Weighted cluster bounds for the spinless t–V model on the ruby lattice at n = 2/3

Spinless fermions move on an infinite two-dimensional lattice with sites A, B, C, D, E and F in each cell. Each cell's bonds, with the far end's cell offset in brackets, are of two types:
  α: A–B, A–F, B–C, C–D, D–E, E–F
  β: A–C(1,0), F–D(1,0), A–E(0,1), B–D(0,1), E–C(1,−1), F–B(1,−1)
Each site has four bonds.

  H = Σ_bonds [−t T_ij + V n_i n_j],

with T_ij = c†_i c_j + h.c. and n_i = c†_i c_i. Here t = 1 and V = 3. There are n = 2/3 fermions per site, or 4 per cell, and e is the ground-state energy per site. How well do clusters of 2 to 14 sites bound e from below?

Bounds are rounded outwards (lower ones down, upper ones up). Unless stated otherwise, gaps and percentages come from the printed numbers.

Single bonds. Sharing each site's terms equally among its bonds writes H − μ Σ n_i, with μ = 16, as a sum of two-site operators h.
  α, 6 per cell: h = −T_12 + 3 n_1 n_2 − 4(n_1 + n_2). With N = 0 to 2 fermions the lowest levels are 0, −5 and −5.
  β, 6 per cell: the same h as α.
A cell has ⟨Σ n_i⟩ = 4, so e ≥ [6 × (−5) + 6 × (−5) + 16 × 4]/6 ≥ 0.6666.

Upper bounds come from trial states. Uncorrelated sites, filled at random, have energy 8/3. A Hartree–Fock state in a tripled cell (densities that differ by up to 0.73 on equivalent sites) gives e ≤ 1.6227. Separate strips holding 11/12 of the bonds, in matrix-product states of bond dimension 50, give e ≤ 1.6528. A gap is the distance from a lower bound to 1.6227, relative to the energy 8/3 − 1.6227 ≈ 1.0440 gained over the uncorrelated sites.

Anderson's clusters. Averaging a ground state over the lattice's symmetries keeps its energy and gives equivalent terms equal means. All sites are equivalent. So if a cluster operator h has the same total coefficient, for each type of term, as one cell of H − μ Σ n_i, then 6e − 4μ = ⟨h⟩, which is at least the lowest level λ of h over all sectors of particle number. Each bound has its own best μ, and a cluster's means refer to a mixture of the lowest states of h with the right density. The table gives the lower bound on e when each total is shared equally, and when the shares are optimized. Sites are named by position, so B10 is site B of cell (1,0).
row | sites | shape | bonds | largest sector | equal weights | optimized | gap | seconds
(a) | A00 B00 D01 | path | 1α 1β | 3 | −0.5616 | 0.6666 | 92% | <0.1
(b) | A00 B00 D01 E01 | 4-ring | 2α 2β | 6 | 1.1666 | 1.1666 | 44% | <0.1
(c) | A00 B00 E01 C10 | triangle, one dangling site | 1α 3β | 6 | 0.0264 | 1.1712 | 43% | <0.1
(d) | A00 B00 D01 E01 C10 | triangle, 4-ring | 2α 4β | 10 | 0.7497 | 1.2046 | 40% | <0.1
(e) | A00 B00 F00 E01 C10 | triangle, two dangling sites | 2α 3β | 10 | −0.1179 | 1.3194 | 29% | <0.1
(f) | A01 F01 E02 B10 C11 D11 | two triangles, 4-ring | 2α 6β | 20 | 0.1890 | 1.2046 | 40% | <0.1
(g) | A00 B00 F00 D01 E01 C10 | triangle, 4-ring, one dangling site | 3α 4β | 20 | 0.2212 | 1.3570 | 25% | 0.2
(h) | A00 B00 F00 D01 E01 C10 D10 | triangle, two 4-rings | 4α 5β | 35 | 0.9164 | 1.3763 | 24% | 0.2
(i) | A00 B00 F00 D01 E01 F01 C10 | triangle, 4-ring, two dangling sites | 4α 4β | 35 | 0.1302 | 1.3953 | 22% | 0.2
(j) | A01 B01 F01 D02 E02 B10 C11 D11 | two triangles, two 4-rings | 4α 7β | 70 | 0.8018 | 1.3902 | 22% | 0.4
(k) | A01 B01 E01 F01 E02 B10 C11 D11 | two triangles, 4-ring, two dangling sites | 4α 6β | 70 | 0.4398 | 1.4258 | 19% | 0.3
(l) | A01 F01 E02 F02 B10 B11 C11 D11 D12 | three triangles, two 4-rings | 4α 9β | 126 | 0.5683 | 1.3958 | 22% | 0.4
(m) | A01 B01 E01 F01 E02 B10 B11 C11 D11 | two triangles, 4-ring, three dangling sites | 5α 6β | 126 | 0.1752 | 1.4487 | 17% | 0.6
(n) | A01 B01 F01 D02 E02 F02 B10 B11 C11 D11 | two triangles, three 4-rings | 6α 8β | 252 | 0.9284 | 1.4655 | 15% | 0.7
(o) | A01 B01 E01 F01 E02 B10 B11 C11 D11 E11 | two triangles, 4-ring, four dangling sites | 6α 6β | 252 | 0.2048 | 1.4645 | 15% | 0.3
(p) | A00 A01 E01 F01 E02 A10 B10 C10 C11 D11 E11 C20 | four triangles, three 4-rings | 6α 12β | 924 | 0.8125 | 1.4714 | 14% | 0.9
(q) | A01 B01 E01 F01 D02 E02 F02 B10 B11 C11 D11 E11 | two triangles, three 4-rings, two dangling sites | 8α 8β | 924 | 0.6397 | 1.4835 | 13% | 2
(r) | A01 F01 E02 F02 A10 B10 A11 B11 C11 D11 E11 F11 D12 C20 | four triangles, three 4-rings, 6-ring | 9α 12β | 3432 | 1.0779 | 1.4784 | 14% | 6
(s) | A01 B01 E01 F01 D02 E02 F02 B10 A11 B11 C11 D11 E11 D12 | three triangles, three 4-rings, three dangling sites | 9α 10β | 3432 | 0.4613 | 1.4992 | 12% | 21
With equal weights (d), (e), (f), (g), (h), (i), (j), (k), (l), (m), (n), (o), (p), (q), (r) and (s) each lose to some smaller cluster. Optimized, (c) with 4 sites beats every equal-weight row. At equal size, optimized (e) beats (d), (g) beats (f), (i) beats (h), (k) beats (j), (m) beats (l), (q) beats (p) and (s) beats (r) despite having fewer bonds.

Number the sites as listed, from 1. Row (c) has bonds α 12, β 13 14 34. Its optimized weights, at μ = 12.75, round to
  h = −6 T_12 − 4(T_13 + T_14)/2 − 2 T_34 + 18 n_1 n_2 + 14.53(n_1 n_3 + n_1 n_4)/2 + 3.47 n_3 n_4 − 35.72 n_1 − 22.25 n_2 − 18.53(n_3 + n_4)/2.
With 0, 1, 2, … fermions the lowest levels are about 0.00, −38.26, −43.974, −43.972, −40.50. The proved minimum gives e ≥ [−43.9745 + 12.75 × 4]/6 ≥ 1.1709. A separate certificate, not shown, has less rounded coefficients, and its own minimum over all particle numbers gives 1.1712.

Row (e) has bonds α 12 13, β 14 15 45. Its optimized weights, at μ = 10.56, round to
  h = −6(T_12 + T_13)/2 − 5.24(T_14 + T_15)/2 − 0.76 T_45 + 18(n_1 n_2 + n_1 n_3)/2 + 14.5(n_1 n_4 + n_1 n_5)/2 + 3.5 n_4 n_5 − 31.29 n_1 − 15.55(n_2 + n_3)/2 − 16.52(n_4 + n_5)/2.
The levels are about 0.00, −32.60, −34.319, −34.320, −34.327, −27.36. The proved minimum gives e ≥ [−34.3267 + 10.56 × 4]/6 ≥ 1.3188. A separate certificate with less rounded coefficients gives 1.3194.

Row (g) has bonds α 12 13 45, β 15 16 24 56. Its optimized weights, at μ = 10.47, round to
  h = −2.77 T_12 − 2.65 T_13 − 0.58 T_45 − 3.02 T_15 − 1.44 T_16 − 1.11 T_24 − 0.43 T_56 + 5.59 n_1 n_2 + 7.59 n_1 n_3 + 4.82 n_4 n_5 + 6.92 n_1 n_5 + 7.34 n_1 n_6 − 0.15 n_2 n_4 + 3.89 n_5 n_6 − 25.7 n_1 − 4.31 n_2 − 6.93 n_3 − 4.64 n_4 − 12.67 n_5 − 8.57 n_6.
The levels are about 0.00, −27.14, −32.91, −33.737, −33.737, −33.741, −26.82. The proved minimum gives e ≥ [−33.7413 + 10.47 × 4]/6 ≥ 1.3564. A separate certificate with less rounded coefficients gives 1.3570.

Row (k) has bonds α 12 14 34 78, β 15 17 46 48 57 68. In its certificate, at μ = 10.76, h is the sum over rows of the coefficient times the average of the operators.
operators | equal share | mean at equal shares (uncertified) | optimized coefficient, rounded
T_ij on α bonds, total −6:
  T_12, T_34 | 1/2 | 0.38 | −2.62
  T_14 | 1/4 | 0.33 | −3.23
  T_78 | 1/4 | 0.91 | −0.15
T_ij on β bonds, total −6:
  T_15, T_46 | 1/3 | 0.24 | −1.89
  T_17, T_48 | 1/3 | 0.11 | −3.21
  T_57, T_68 | 1/3 | 0.16 | −0.9
n_i n_j on α bonds, total 18:
  n_1 n_2, n_3 n_4 | 1/2 | 0.19 | 9.33
  n_1 n_4 | 1/4 | 0.01 | 5.37
  n_7 n_8 | 1/4 | 0.03 | 3.3
n_i n_j on β bonds, total 18:
  n_1 n_5, n_4 n_6 | 1/3 | 0.22 | 7.83
  n_1 n_7, n_4 n_8 | 1/3 | 0.08 | 6.57
  n_5 n_7, n_6 n_8 | 1/3 | 0.48 | 3.6
n_i, total −64.56:
  n_1, n_4 | 1/4 | 0.25 | −33.29
  n_2, n_3 | 1/4 | 0.94 | −8.84
  n_5, n_6 | 1/4 | 0.96 | −8.79
  n_7, n_8 | 1/4 | 0.51 | −13.64
The levels are about 0.00, −20.24, −29.79, −33.16, −34.21, −34.484, −34.487, −33.64, −28.56. The proved minimum gives e ≥ [−34.4873 + 10.76 × 4]/6 ≥ 1.4254. A separate certificate with less rounded coefficients gives 1.4258. Equal weights let ⟨n_5⟩ exceed ⟨n_1⟩ by 0.71, and the optimum brings both to about 0.67.

Reweighting (k) gains 0.9860, or 83% of its gap at equal weights. By the unrounded bounds of separate runs, reweighting only n_i gives 91% of that gain, only n_i n_j gives 72% and only T_ij gives 12%. Reweighting all but n_i gives 87%, all but n_i n_j gives 99% and all but T_ij gives 94%.

The gap 0.1969 of (k) splits among the terms of H by the difference of their uncertified means:
term | coefficient per site | mean in the bound | in the best trial state | part of the gap
T_ij on α bonds | −1 | 0.4271 | 0.2683 | 0.159
T_ij on β bonds | −1 | 0.3186 | 0.2943 | 0.024
n_i n_j on α bonds | 3 | 0.3507 | 0.3647 | 0.042
n_i n_j on β bonds | 3 | 0.3732 | 0.3638 | −0.028

Result: 1.4992 ≤ e ≤ 1.6227, a gap of 12%. The lower bound comes from row (s), by a separate certificate that is not shown.